Masses 1, 4, 4 and 5 with charges 2, 1, 1 and 2 in a 3D trap, at coupling 0.2

In the 3D continuum (ħ = 1), with no exchange symmetry imposed,
H = p₁²/2 + p₂²/8 + p₃²/8 + p₄²/10 + r₁² + r₂²/2 + r₃²/2 + r₄² + 0.4/r₁₂ + 0.4/r₁₃ + 0.8/r₁₄ + 0.2/r₂₃ + 0.4/r₂₄ + 0.4/r₃₄.
Bound the lowest energy E.

Final and intermediate bounds are rounded outwards (lower ones down, upper ones up), with their coefficients rounded in the safe direction. Gaps come from the printed bounds.

1. No repulsion. Dropping the positive repulsion leaves independent oscillators, so E ≥ (3/2)(√2 + 1/2 + 1/2 + √10/5) ≥ 4.570.

2. Tangents. By convexity in r², g/r ≥ 3g/(2d) − gr²/(2d³):
d = 1.5: 0.4/r₁₂ ≥ 0.4 − 0.119r₁₂²/2
d = 1.5: 0.4/r₁₃ ≥ 0.4 − 0.119r₁₃²/2
d = 1.4: 0.8/r₁₄ ≥ 0.8571 − 0.292r₁₄²/2
d = 1.4: 0.2/r₂₃ ≥ 0.2142 − 0.073r₂₃²/2
d = 1.3: 0.4/r₂₄ ≥ 0.4615 − 0.183r₂₄²/2
d = 1.3: 0.4/r₃₄ ≥ 0.4615 − 0.183r₃₄²/2
The potential is then at least 2.7943 + Σ Kᵢⱼrᵢ·rⱼ/2, with K = [1.47, 0.119, 0.119, 0.292; 0.119, 0.625, 0.073, 0.183; 0.119, 0.073, 0.625, 0.183; 0.292, 0.183, 0.183, 1.342].

3. A sum of squares. For symmetric B and the mass matrix M, Σ ‖(∇ⱼ + (Br)ⱼ)ψ‖²/(2mⱼ) ≥ 0 says that the kinetic energy plus r·BM⁻¹Br/2 is at least (3/2)Σ Bᵢᵢ/mᵢ. B = [1.2, 0.07, 0.07, 0.17; 0.07, 1.55, 0.08, 0.19; 0.07, 0.08, 1.55, 0.19; 0.17, 0.19, 0.19, 2.53] leaves
K − BM⁻¹B = [0.02177, 0.000015, 0.000015, −0.00467; 0.000015, 0.010655, −0.00112, −0.002465; 0.000015, −0.00112, 0.010655, −0.002465; −0.00467, −0.002465, −0.002465, 0.01487],
which is diagonally dominant, hence nonnegative. Dropping it, E ≥ 2.7943 + (3/2)(1.2 + 1.55/4 + 1.55/4 + 2.53/5) ≥ 6.515.

4. A Gaussian trial state. In exp(−r·Cr/20), ⟨pᵢ²⟩ = 0.15Cᵢᵢ, and each Cartesian component has the covariance 5C⁻¹. A component of rᵢⱼ has the variance σ² = 5(C⁻¹ᵢᵢ + C⁻¹ⱼⱼ − 2C⁻¹ᵢⱼ), and ⟨1/rᵢⱼ⟩ = √(2/π)/σ. Take C = [12, 1, 1, 2; 1, 15, 1, 2; 1, 1, 15, 2; 2, 2, 2, 24], whose leading minors are 12, 179, 2660, 61824, with C⁻¹ = [5264, −280, −280, −392; −280, 4196, −220, −308; −280, −220, 4196, −308; −392, −308, −308, 2660]/61824.
Kinetic energy: 0.075(12 + 15/4 + 15/4 + 24/5) = 1.8225
Trap: (15/2)(2·5264 + 4196 + 4196 + 2·2660)/61824 ≤ 2.9407
Repulsion: √(24729.6/π)·(0.4/√10020 + 0.4/√10020 + 0.8/√8708 + 0.2/√8832 + 0.4/√7472 + 0.4/√7472) ≤ 2.4797
So E ≤ 1.8225 + 2.9407 + 2.4797 ≤ 7.243.

Result: 6.515 ≤ E ≤ 7.243. The gap is 27.2% of the trial energy's rise above step 1, 2.673.

Second case. With no exchange symmetry imposed,
H = p₁²/2 + p₂²/8 + p₃²/8 + p₄²/10 + r₁² + r₂²/2 + r₃²/2 + r₄² + 1/r₁₂ + 1/r₁₃ + 2/r₁₄ + 0.5/r₂₃ + 1/r₂₄ + 1/r₃₄.

1. No repulsion. As in the last case.

2. Tangents. By convexity in r², g/r ≥ 3g/(2d) − gr²/(2d³):
d = 1.7: 1/r₁₂ ≥ 0.8823 − 0.204r₁₂²/2
d = 1.7: 1/r₁₃ ≥ 0.8823 − 0.204r₁₃²/2
d = 1.6: 2/r₁₄ ≥ 1.875 − 0.489r₁₄²/2
d = 2: 0.5/r₂₃ ≥ 0.375 − 0.063r₂₃²/2
d = 1.5: 1/r₂₄ ≥ 1 − 0.297r₂₄²/2
d = 1.5: 1/r₃₄ ≥ 1 − 0.297r₃₄²/2
The potential is then at least 6.0146 + Σ Kᵢⱼrᵢ·rⱼ/2, with K = [1.103, 0.204, 0.204, 0.489; 0.204, 0.436, 0.063, 0.297; 0.204, 0.063, 0.436, 0.297; 0.489, 0.297, 0.297, 0.917].

3. A sum of squares. B = [1.03, 0.13, 0.13, 0.33; 0.13, 1.24, 0.03, 0.36; 0.13, 0.03, 1.24, 0.36; 0.33, 0.36, 0.36, 1.92] leaves
K − BM⁻¹B = [0.01187, 0.005065, 0.005065, −0.00102; 0.005065, 0.008555, 0.00158, 0.00156; 0.005065, 0.00158, 0.008555, 0.00156; −0.00102, 0.00156, 0.00156, 0.00602],
which is diagonally dominant, hence nonnegative. Dropping it, E ≥ 6.0146 + (3/2)(1.03 + 1.24/4 + 1.24/4 + 1.92/5) ≥ 9.065.

4. A Gaussian trial state. Take C = [10, 2, 2, 4; 2, 11, 1, 3; 2, 1, 11, 3; 4, 3, 3, 19], whose leading minors are 10, 106, 1120, 18520, with C⁻¹ = [2100, −260, −260, −360; −260, 1796, −56, −220; −260, −56, 1796, −220; −360, −220, −220, 1120]/18520.
Kinetic energy: 0.075(10 + 11/4 + 11/4 + 19/5) = 1.4475
Trap: (15/2)(2·2100 + 1796 + 1796 + 2·1120)/18520 ≤ 4.0627
Repulsion: √(7408/π)·(1/√4416 + 1/√4416 + 2/√3940 + 0.5/√3704 + 1/√3356 + 1/√3356) ≤ 5.0842
So E ≤ 1.4475 + 4.0627 + 5.0842 ≤ 10.595.

Result: 9.065 ≤ E ≤ 10.595. The gap is 25.4% of the trial energy's rise above step 1, 6.025.

Third case. With no exchange symmetry imposed,
H = p₁²/2 + p₂²/8 + p₃²/8 + p₄²/10 + r₁² + r₂²/2 + r₃²/2 + r₄² + 2/r₁₂ + 2/r₁₃ + 4/r₁₄ + 1/r₂₃ + 2/r₂₄ + 2/r₃₄.

1. No repulsion. Dropping the positive repulsion leaves independent oscillators, so E ≥ (3/2)(√2 + 1/2 + 1/2 + √10/5) ≥ 4.57.

2. Tangents. By convexity in r², g/r ≥ 3g/(2d) − gr²/(2d³):
d = 2: 2/r₁₂ ≥ 1.5 − 0.25r₁₂²/2
d = 2: 2/r₁₃ ≥ 1.5 − 0.25r₁₃²/2
d = 2: 4/r₁₄ ≥ 3 − 0.5r₁₄²/2
d = 2: 1/r₂₃ ≥ 0.75 − 0.125r₂₃²/2
d = 2: 2/r₂₄ ≥ 1.5 − 0.25r₂₄²/2
d = 1.9: 2/r₃₄ ≥ 1.578 − 0.292r₃₄²/2
The potential is then at least 9.828 + Σ Kᵢⱼrᵢ·rⱼ/2, with K = [1, 0.25, 0.25, 0.5; 0.25, 0.375, 0.125, 0.25; 0.25, 0.125, 0.333, 0.292; 0.5, 0.25, 0.292, 0.958].

3. A sum of squares. B = [0.97, 0.18, 0.18, 0.35; 0.18, 1.11, 0.14, 0.26; 0.18, 0.14, 1.02, 0.34; 0.35, 0.26, 0.34, 1.97] leaves
K − BM⁻¹B = [0.0184, 0.00095, −0.0006, −0.0044; 0.00095, 0.016155, 0.00037, 0.00051; −0.0006, 0.00037, 0.01248, −0.00076; −0.0044, 0.00051, −0.00076, 0.01352],
which is diagonally dominant, hence nonnegative. Dropping it, E ≥ 9.828 + (3/2)(0.97 + 1.11/4 + 1.02/4 + 1.97/5) ≥ 12.67.

4. A Gaussian trial state. Take C = [9, 2, 2, 5; 2, 8, 2, 4; 2, 2, 8, 4; 5, 4, 4, 15], whose leading minors are 9, 68, 492, 5112, with C⁻¹ = [708, −60, −60, −204; −60, 756, −96, −156; −60, −96, 756, −156; −204, −156, −156, 492]/5112.
Kinetic energy: 0.075(9 + 8/4 + 8/4 + 15/5) = 1.2
Trap: (15/2)(2·708 + 756 + 756 + 2·492)/5112 ≤ 5.740
Repulsion: √(2044.8/π)·(2/√1584 + 2/√1584 + 4/√1608 + 1/√1704 + 2/√1560 + 2/√1560) ≤ 8.311
So E ≤ 1.2 + 5.740 + 8.311 ≤ 15.26.

Result: 12.67 ≤ E ≤ 15.26. The gap is 24.2% of the trial energy's rise above step 1, 10.69.